Quantum bond vibrations in the anion of tetracene, C₁₈H₁₂⁻

In a Su–Schrieffer–Heeger model without Coulomb terms, 19 π electrons in all, each of spin ½, move on 18 carbon atoms, bonded along 1–2–3–4–5–6–7–8–9–10–11–12–13–14–15–16–17–18–1, 4–17, 6–15, 8–13. The one-electron matrix h has −t on each of the 21 bonds, and each t is the coordinate of its own untruncated oscillator, with the potential (t − 1)²/κ and the quantum ω. In units of an unstrained bond's hopping, κ = 0.4 and ω = 0.1. Enclose the ground energy E, counted from the free oscillators' zero-point energy.

Bounds are rounded outwards (lower ones down, upper ones up), and both terms of a bond's energy are rounded so as to lower it. The tables' gaps come from the printed numbers.

At t = 1, det(x + h) = (x − 1)(x + 1)(x⁴ + 2x³ − 2x² − 3x + 1)(x⁴ − 2x³ − 2x² + 3x + 1)(x⁴ + 2x³ − 4x² − 5x + 5)(x⁴ − 2x³ − 4x² + 5x + 5). The occupied Hückel levels are −2.467, −2.194, −1.777, −1.467, −1.295, −1.194, −1.000, −0.777, −0.295, 0.295, the last singly, which before rounding give −24.636. A Lewis structure that doubles 1–18, 2–3, 4–17, 5–6, 7–8, 9–10, 11–12, 13–14, at t = 1.4, gives E ≤ −8·2.4 = −19.2.

At any geometry the electrons' energy is at least −tr|X| + μ, with X = h − μ, and tr|X| ≤ tr(A + XA⁻¹X)/2 for every matrix A > 0. That is quadratic in the t's, so H lies above a set of softened harmonic oscillators. For μ = 0 and a diagonal A, each atom adds −A/2. A bond gains −ct², with c the mean of 1/A on its two atoms, and its ground energy is −c/(1 − κc) + (ω/2)(√(1 − κc) − 1).
A = 1.9, as in McClelland's bound, gives E ≥ −18·0.95 − 21(0.6667 + 0.0056) = −31.2183. Better, take A = 1.8 on the twelve atoms with two bonds and 2.2 on the six atoms with three bonds:
six bonds of type 2–2: c = 5/9, 1 − κc = 7/9, energy −0.7143 − 0.006
twelve bonds of type 2–3: c = 50/99, 1 − κc = 79/99, energy −0.633 − 0.0054
three bonds of type 3–3: c = 5/11, 1 − κc = 9/11, energy −0.5556 − 0.0048
So E ≥ −(12·1.8 + 6·2.2)/2 − 6·0.7203 − 12·0.6384 − 3·0.5604 = −31.0638.

From above, relaxing the bonds to t = 1 + κp, with p the bond order, moves the levels to −3.02, −2.70, −2.21, −1.83, −1.61, −1.49, −1.21, −0.99, −0.38, 0.38, at an elastic cost of 2.932. From the unrounded levels, that determinant gives E ≤ −27.564, and mixing in states with one phonon and one electron–hole pair gives E ≤ −27.612 (20 ms). The tables give upper minus lower bound relative to the upper bound's gain over Hückel, here 2.976. The choice A = |X|, with μ at the Fermi level, makes the inequality exact at one geometry, but here μ lies on the half-filled level, so |X| is singular. The first two rows are worked above, and the last bound is a separate certificate with a full matrix A.
A | E ≥ | gap
a number | −31.2183 | 121%
by number of bonds | −31.0638 | 116%
optimized (10 ms) | −27.875 | 8.8%

The optimized A leaves frequencies of 0.63 to 0.90 times ω. Against the determinant it loses 0.311, 28% of that in the potential's minimum and 72% in zero-point energy, while the phonon admixture gains 0.048. Uncertified:
bonds | relaxed t | mean t in the lower bound
1–2, 10–11 | 1.24 | 1.24
1–18, 2–3, 9–10, 11–12 | 1.28 | 1.28
3–4, 8–9, 12–13, 17–18 | 1.22 | 1.22
4–5, 5–6, 6–7, 7–8, 13–14, 14–15, 15–16, 16–17 | 1.23 | 1.23
4–17, 8–13 | 1.20 | 1.19
6–15 | 1.18 | 1.18

one change | range of relaxed t | E ≥, optimized A | E ≤ | gap
ω = 0.03 | as above | −27.704 | −27.579 | 4.2%
ω = 0.3 | as above | −28.272 | −27.693 | 19%
ω = 0.5 | as above | −28.627 | −27.760 | 28%
ω = 1 | as above | −29.437 | −27.890 | 48%
κ = 0.1 | 1.05 to 1.07 | −25.483 | −25.381 | 14%
κ = 0.2 | 1.09 to 1.14 | −26.287 | −26.126 | 11%
κ = 0.3 | 1.14 to 1.21 | −27.083 | −26.869 | 9.6%
κ = 1.2 | 1.53 to 1.89 | −34.156 | −33.542 | 6.9%
κ = 1.5 | 1.66 to 2.13 | −36.520 | −35.765 | 6.8%